The saturation field of the spin-½ Heisenberg J₁–J₂ chain

Each site n ∈ ℤ has a spin Sₙ of length ½ (ħ = 1), and

H = H₀ − h Sᶻ_total, with H₀ = Σₙ [Sₙ·Sₙ₊₁ + 0.5 Sₙ·Sₙ₊₂].

Bracket h_sat, the least h at which the polarized state is a ground state.

Upper bounds are rounded up, after adding a tiny safety margin.

The polarized state has ⟨H₀⟩ = 1/4 + 0.5 × 1/4 = 0.375 per site. A magnon (one spin lowered by a step) of momentum k costs h + T(k), with T(k) = −1.5 + cos k + 0.5 cos 2k.

With u = cos k, h + T = h + u² + u − 2. This is h at k = 0 and h − 2 at k = π. Over all k, the largest root in h occurs at cos k = −1/2. Below it a magnon lowers the energy, so h_sat ≥ h₁ = 2.25, where h + T = (u + 0.5)².

For each spin let ν = ½ − Sᶻ and β = S⁺. Then, summing the quadratic form over sites, H = const + β†(h + T)β + V, with

V = Σₙ [νₙνₙ₊₁ + 0.5 νₙνₙ₊₂].

At h = 2.25, with |A|² = A†A, β†(h + T)β = Σₙ [(1/4) |S⁺ₙ + S⁺ₙ₊₁ + S⁺ₙ₊₂|²]. Every part is nonnegative at h₁, so h_sat = h₁ exactly.

For comparison, H is the sum of the translates of

K = (1/2) (S₁·S₂ + S₂·S₃ + S₁·S₃) − h[(1/3) (Sᶻ₁ + Sᶻ₂ + Sᶻ₃)],

whose polarized state lies below all its states with 1, 2 and 3 magnons beyond h ≈ 2.25000, 1.125 and 0.000, so h_sat ≤ 2.25001.

With coupling g on Sₙ·Sₙ₊₂, the cluster S₁…S₅ confirms each h₁ as h_sat to 0.00001:

g | h₁ | reached at
−0.5 | 2 | k = π
0.25 | 2 | k = π
0.75 | 8/3 | cos k = −1/3
1 | 3.125 | cos k = −1/4
1.5 | 49/12 | cos k = −1/6
2 | 5.0625 | cos k = −1/8